First stop band of a dielectric stack of four layers

An infinite stack of period 1 has thicknesses d = 0.2, 0.4, 0.3 and 0.1 and permittivities ε = 3, 12, 16 and 12. Let ν be the period over the vacuum wavelength, and λ = (2πν)². At normal incidence −(p u′)′ = λ w u, with p = 1 and w = ε. Bound the edges ν₁ and ν₂ of the first gap.

Bounds are rounded outwards (lower ones down, upper ones up). Percentages come from the printed numbers, and those after “at least” are rounded down.

The edges are the two lowest antiperiodic eigenvalues λⱼ = 1/xⱼ, and by Hadamard's theorem the period's transfer matrix has (2 + tr T)/4 = Π(1 − λxⱼ). A layer with r = d/p, m = wd and φ² = λrm multiplies (u, pu′) by [[cos φ, r sin φ/φ], [−λm sin φ/φ, cos φ]]. The running product T is a power series with exact rational coefficients, shown here cut short and rounded:

through layer | r | m | T₁₁ | T₁₂ | T₂₁ | T₂₂
1 | 0.2 | 0.6 | 1 − 0.06λ + 0.0006λ² | 0.2 − 0.004λ | −0.6λ + 0.012λ² | 1 − 0.06λ + 0.0006λ²
2 | 0.4 | 4.8 | 1 − 1.26λ + 0.2934λ² | 0.6 − 0.348λ | −5.4λ + 2.412λ² | 1 − 1.98λ + 0.5382λ²
3 | 0.3 | 4.8 | 1 − 3.6λ + 2.3994λ² | 0.9 − 1.446λ | −10.2λ + 13.5λ² | 1 − 5.58λ + 4.4118λ²
4 | 0.1 | 1.2 | 1 − 4.68λ + 3.9864λ² | 1 − 2.06λ | −11.4λ + 18.456λ² | 1 − 6.72λ + 6.504λ²

The full, unrounded product has
(2 + tr T)/4 ≈ 1 − 2.85 λ + 2.622600 λ² − 0.9537888 λ³ + 0.1846596 λ⁴ − 0.02216774 λ⁵ + …

The xⱼ are the Green's operator's eigenvalues, all positive, and Newton's identities give its traces sₙ = Σ xⱼⁿ:
s₁ = Σr Σm/4 = 1×11.4/4 = 2.85
s₂ ≈ 2.85 s₁ − 2.622600 × 2 ≈ 2.877300
s₃ ≈ 2.85 s₂ − 2.622600 s₁ + 0.9537888 × 3 ≈ 3.587261
s₄ ≈ 2.85 s₃ − 2.622600 s₂ + 0.9537888 s₁ − 0.1846596 × 4 ≈ 4.657347
s₅ ≈ 2.85 s₄ − 2.622600 s₃ + 0.9537888 s₂ − 0.1846596 s₁ + 0.02216774 × 5 ≈ 6.194384

Since x₁ ≤ s₁, ν₁ ≥ 0.0942 (Lyapunov, Krein). The ratio sₙ/sₙ₋₁ bounds x₁ from below, being a weighted mean of the xⱼ. Likewise the roots of (s₃ − xs₂)(s₅ − xs₄) = (s₄ − xs₃)² are Ritz values, and bound x₁ and x₂ from below. From these s₂ to s₅, x² − 2.09715x + 0.995956 ≈ 0, so x₁ ≥ 1.3703 and x₂ ≥ 0.726. Each leaves less of s₅ for the other: x₁⁵ + x₂⁵ ≤ s₅, with x₂ ≤ x₁, gives x₁ ≤ 1.4307 and x₂ ≤ 1.07. The exact traces confirm all four. Without rounding, in terms of ν = 1/(2π√x), and ending at other traces, against a true gap of about 0.030955 (uncertified, from the roots of 2 + tr T):

last trace | ν₁ | ν₂ | share of the gap proved
1 | ≥ 0.0942 | ≥ 0.133 | none
2 | [0.122, 0.159] | ≥ 0.145 | none
3 | [0.128, 0.143] | ≥ 0.146 | 9.69%
4 | [0.1313, 0.1392] | [0.148, 0.349] | 28.4%
5 | [0.1330, 0.1360] | [0.154, 0.187] | 58.1%
6 | [0.13403, 0.13444] | [0.1620, 0.1679] | 89.0%
7 | [0.134185, 0.134224] | [0.16466, 0.16552] | 98.3%
8 | [0.1341992, 0.1342029] | [0.16508, 0.16521] | 99.7%
9 | [0.1342006, 0.1342010] | [0.165145, 0.165163] | 99.96%

Nine traces take 24 ms and forbid 0.1342010 < ν < 0.165145, a band 21% as wide as its central frequency. By their upper bounds, the two edges supply at least 49% and 32% of s₁, and 77% and 22% of s₃. The travel time is Σ√(rm) ≈ 0.34641 + 1.3856 + 1.2000 + 0.34641, so Bragg's condition gives ν ≈ 0.153, inside the gap.